Two fermions and an impurity in a one-dimensional trap

Two identical fermions A of mass 6 and an atom B of mass 1 move on a continuous line, each in a harmonic trap with ħ = ω = 1. Pairs repel by gδ(x − x′), with g(AB) = 5. E is the lowest level of odd parity of the internal motion, without the centre of mass's ½.

Bounds are rounded outwards (lower ones down, upper ones up). Gaps come from the printed numbers.

In mass-scaled coordinates this is a plane oscillator, where a pair of reduced mass μ makes a δ line of strength γ = g√μ: 5√(6/7) = 4.6291 for AB. Each ordering fills a wedge of angle φ, with cos²φ = 3 × (6/7)/6² = 1/14 (74.50°) for AAB and cos²φ = (6/7) × (6/7)/1² = 36/49 (31.00°) for ABA. Free levels are 2, 4, 4, 6, 6, 6, 8, 8, …, and hard cores on all three pairs give 1 + 180°/74.50° in AAB, so 2 ≤ E ≤ 3.417.

In the free state with (0, 1) quanta along and across AA, √π V = 2 × 4.6291 × 13/14 ≈ 8.597, so first order estimates 2 + 8.597/√π = 6.850, beyond even the hard-core value.

Weinstein weakens each line by letting it act on only n Hermite modes. With G their free resolvent, each negative eigenvalue of 1/γ + G(ε) is a level lifted above ε. Take ε = 3.21 and the mode x exp(−x²/2), which leaves 1.71 for the motion across. On one line G = Γ(−0.605)/2Γ(−0.105) = 0.1818. Between lines whose directions differ by θ, √π G = Σⱼ C(2j, j) 4⁻ʲ cos²ʲ⁻¹θ (cos²θ − 2j sin²θ)/(2j + 2 − ε):
AB and the other AB, θ = 180° − 31.00°: −√(36/49) × [−1/1.21 + (5/49)/0.79 − (216/2401)/2.79 − (2430/16807)/4.79 − 0.150/6.79 + …], so the whole series gives G = 0.4036.
On the normalized difference of the AB modes, 1/γ + G = 0.2160 + 0.1818 − 0.4036 ≈ −0.0058. Of one free level under 3.21, none can stay, so E ≥ 3.21. At 3.26, 0.059 lifts zero of one, too few.

Rayleigh–Ritz with polynomials in each wedge's polar coordinates gives upper bounds. Gaps are relative to the shift from 2, about 1.25.
n | trial functions | lower | upper | gap | time
1 | hard cores | 3.21 | 3.42 | 17% | 50 ms
2 | 12 | 3.244 | 3.262 | 1.4% | 50 ms
4 | 40 | 3.24671 | 3.24698 | 0.022% | 80 ms
8 | 84 | 3.246907 | 3.246943 | 0.0029% | 0.12 s
16 | 180 | 3.2469357 | 3.2469413 | 0.00045% | 0.28 s
32 | 288 | 3.24694027 | 3.24694126 | 7.9×10⁻⁵% | 0.73 s
So 3.24694027 ≤ E ≤ 3.24694126.

The same methods enclose the other low levels of this symmetry.
level | free | bounds (lower at n = 8) | all cores hard
second | 4 | [5.18007, 5.18021] | 3 + 180°/74.50° ≈ 5.416 in AAB
third | 4 | [5.415869, 5.415888] | 1 + 360°/74.50° ≈ 5.832 in AAB
fourth | 6 | [6.177306, 6.177307] | 1 + 180°/31.00° ≈ 6.806 in ABA
fifth | 6 | [7.11834, 7.11864] | 5 + 180°/74.50° ≈ 7.416 in AAB
sixth | 6 | [7.37486, 7.37498] | 3 + 360°/74.50° ≈ 7.832 in AAB

Scaling all couplings:
g(AB) | lower at n = 16 | upper
0.5 | 2.4084999 | 2.4085004
2.5 | 3.0701419 | 3.0701463
10 | 3.3346078 | 3.3346140
50 | 3.4004962 | 3.4005030